Ground-space overlaps and the gap of a 5-state chain with a matrix-product ground state

On an infinite chain with the states |0⟩, |1⟩, |2⟩, |3⟩, |4⟩, Ω has amplitudes ⋯A(s₁)A(s₂)⋯, where
A(0) = [[2,0,0], [0,1,0], [0,0,1]]
A(1) = [[0,1,0], [0,0,2], [1,0,0]]
A(2) = [[0,1,0], [0,0,−1], [1,0,0]]
A(3) = [[0,0,1], [1,0,0], [0,−1,0]]
A(4) = [[1,0,0], [0,−2,0], [0,0,1]]
In H = Σhᵢ, each h projects 2 adjacent sites on the kernel of their density matrix in Ω. Bound the bulk gap Δ.

All bounds are rounded outwards (lower ones down, upper ones up). Percentages come from the printed bounds.

The entries of A(s₁)A(s₂) give the 2-site states that occur in Ω:
(1,1): 4|00⟩ + 2|04⟩ + |13⟩ + |23⟩ + |31⟩ + |32⟩ + 2|40⟩ + |44⟩
(1,2): 2|01⟩ + 2|02⟩ + |10⟩ − 2|14⟩ + |20⟩ − 2|24⟩ − |33⟩ + |41⟩ + |42⟩
(1,3): 2|03⟩ + 2|11⟩ − |12⟩ + 2|21⟩ − |22⟩ + |30⟩ + |34⟩ + |43⟩
(2,1): |03⟩ + 2|11⟩ + 2|12⟩ − |21⟩ − |22⟩ + 2|30⟩ + |34⟩ − 2|43⟩
(2,2): |00⟩ − 2|04⟩ − 2|13⟩ + |23⟩ + |31⟩ + |32⟩ − 2|40⟩ + 4|44⟩
(2,3): 2|01⟩ − |02⟩ + 2|10⟩ + 2|14⟩ − |20⟩ − |24⟩ + |33⟩ − 4|41⟩ + 2|42⟩
(3,1): |01⟩ + |02⟩ + 2|10⟩ + |14⟩ + 2|20⟩ + |24⟩ − |33⟩ + |41⟩ + |42⟩
(3,2): −|03⟩ + |11⟩ + |12⟩ + |21⟩ + |22⟩ − |30⟩ + 2|34⟩ − |43⟩
(3,3): |00⟩ + |04⟩ + |13⟩ + |23⟩ − 2|31⟩ + |32⟩ + |40⟩ + |44⟩
They span 9 of 25 dimensions. Products of length 2 span all 3×3 matrices and 3 sites have exactly 9 zero-energy states. So on any longer stretch those differ only by their end indices, and Ω is the infinite chain's only one.

Lower bounds. Let εₘ be the least nonzero level of m consecutive terms with open ends. Terms more than 1 apart commute, so their products are ≥ 0, and ‖h‖ ≤ 1. Squaring the block and adding its translates, as Knabe did, then gives Δ ≥ (mεₘ − 1)/(m − 1), which no length below makes positive. A semidefinite program also finds a γ for which H² − γH splits into positive m-term pieces and positive distant products, so Δ ≥ γ.
m | largest matrix | εₘ ≥ | unknowns in the program | γ | seconds
2 | 42 | 0.1727 | 51 | fails (≈ −0.36) | 0.07
3 | 209 | 0.1821 | 2301 | 0.101 | 6

The transfer map E(X) = ΣA(s)XA(s)ᵀ is [[5,2,1], [1,5,5], [2,1,2]] on X₁₁,X₂₂,X₃₃ and [[0,1,1], [−1,−1,1], [2,−1,3]] on X₁₂,X₂₃,X₃₁ (likewise transposed). From (x − 2)²(x − 8)(x³ − 2x² − 3x − 8)² = 0 its top eigenvalue is λ = 8, with left eigenvector L = diag(1, 1, 1) and right R = diag(13, 16, 7). The next in modulus is 3.51, so the correlation length is 1.21.

Inner products of n-site ground states are entries of Eⁿ, here block by block:
E²: [[29,21,17], [20,32,36], [15,11,11]]; [[1,−2,4], [3,−1,1], [7,0,10]]
E³: [[200,180,168], [204,236,252], [108,96,92]]; [[10,−1,11], [3,3,5], [20,−3,37]]
They fix δ = ‖G_XY G_YZ − G_XYZ‖, where G projects on the zero-energy states of adjacent stretches X, Y, Z. Following Fannes, Nachtergaele and Werner, cover the chain by blocks XY of m terms, s = |X| = |Z| sites apart. Each is at least εₘ(1 − G), and those projectors add up to an operator with gap at least 1 − 2δ. Averaging over the s placements gives Δ ≥ (s/m)εₘ(1 − 2δ):
2+1+2 sites: δ ≤ 0.645, no bound
2+2+2 sites: δ ≤ 0.273, Δ ≥ (2/3)·0.1821·0.454 ≥ 0.0551
Nachtergaele's martingale method instead sorts an excitation by the leftmost site Z at which it leaves the ground space. If YZ has n sites and m terms, X is infinite and δ√n < 1, then Δ ≥ εₘ(1 − δ√n)²/m:
∞+2+1 sites: δ ≤ 0.289, δ√3 ≤ 0.501, Δ ≥ 0.1727·0.499²/2 ≥ 0.0215
∞+3+1 sites: δ ≤ 0.116, δ√4 ≤ 0.232, Δ ≥ 0.1821·0.768²/3 ≥ 0.0358

One site has density matrix [[75,0,0,0,1], [0,57,15,0,0], [0,15,36,0,0], [0,0,0,36,0], [1,0,0,0,84]]/288. A single mode Σₓe^(ikx)(Oₓ − ⟨O⟩)Ω is orthogonal to Ω, so Δ is at most its energy f/S, where f and S are the Fourier sums over all x of ⟨O₀†HOₓ⟩ and of the connected Cₓ = ⟨O₀†Oₓ⟩. Cₓ and S come from unrounded values. The 9 best distinct bounds from the |s⟩⟨t|, with k the best multiple of π/2 or π/3 for each O:
O | ⟨O⟩ | C₀, C₁, C₂ | f | k | S | Δ ≤
|0⟩⟨0| | 25/96 | 0.193, 299/9216, 0.0134 | 0.2568 − 0.02545 cos k | 0 | 0.2979 | 0.777
|0⟩⟨1| | 0 | 19/96, 43/1152, 7/768 | 0.236 + 0.0409 cos k | 0 | 0.307 | 0.902
|0⟩⟨2| | 0 | 1/8, 65/2304, 23/3072 | 0.1452 + 0.02405 cos k | 0 | 121/576 | 0.806
|0⟩⟨3| | 0 | 1/8, 7/288, 43/4608 | 0.15510 + 0.031192 cos k | 0 | 0.20472 | 0.910
|0⟩⟨4| | 1/288 | 0.292, 0.0534, 0.0205 | 0.401 + 0.0447 cos k | 0 | 0.459 | 0.972
|1⟩⟨0| | 0 | 25/96, 43/1152, 7/768 | 0.281 + 0.0316 cos k | 0 | 0.370 | 0.845
|3⟩⟨2| | 0 | 1/8, 1/64, 7/2304 | 0.166 + 0.000191 cos k | 0 | 0.169 | 0.984
|4⟩⟨0| | 1/288 | 0.260, 0.0534, 0.0205 | 0.3238 + 0.02450 cos k | 0 | 0.4282 | 0.814
|4⟩⟨4| | 7/24 | 119/576, 5/144, 13/1152 | 0.253 + 0.0123 cos k | 0 | 533/1728 | 0.861
Optimizing a plane wave of one tensor that replaces the A's on 1, 2, 3 sites (36, 180, 900 parameters, 6 s) gives Δ ≤ 0.171, 0.148, 0.145 at k = 0.

So 0.101 ≤ Δ ≤ 0.145, a width of 30% of the upper bound. Overlapping blocks reach 38% of the upper bound, and the martingale method 25%.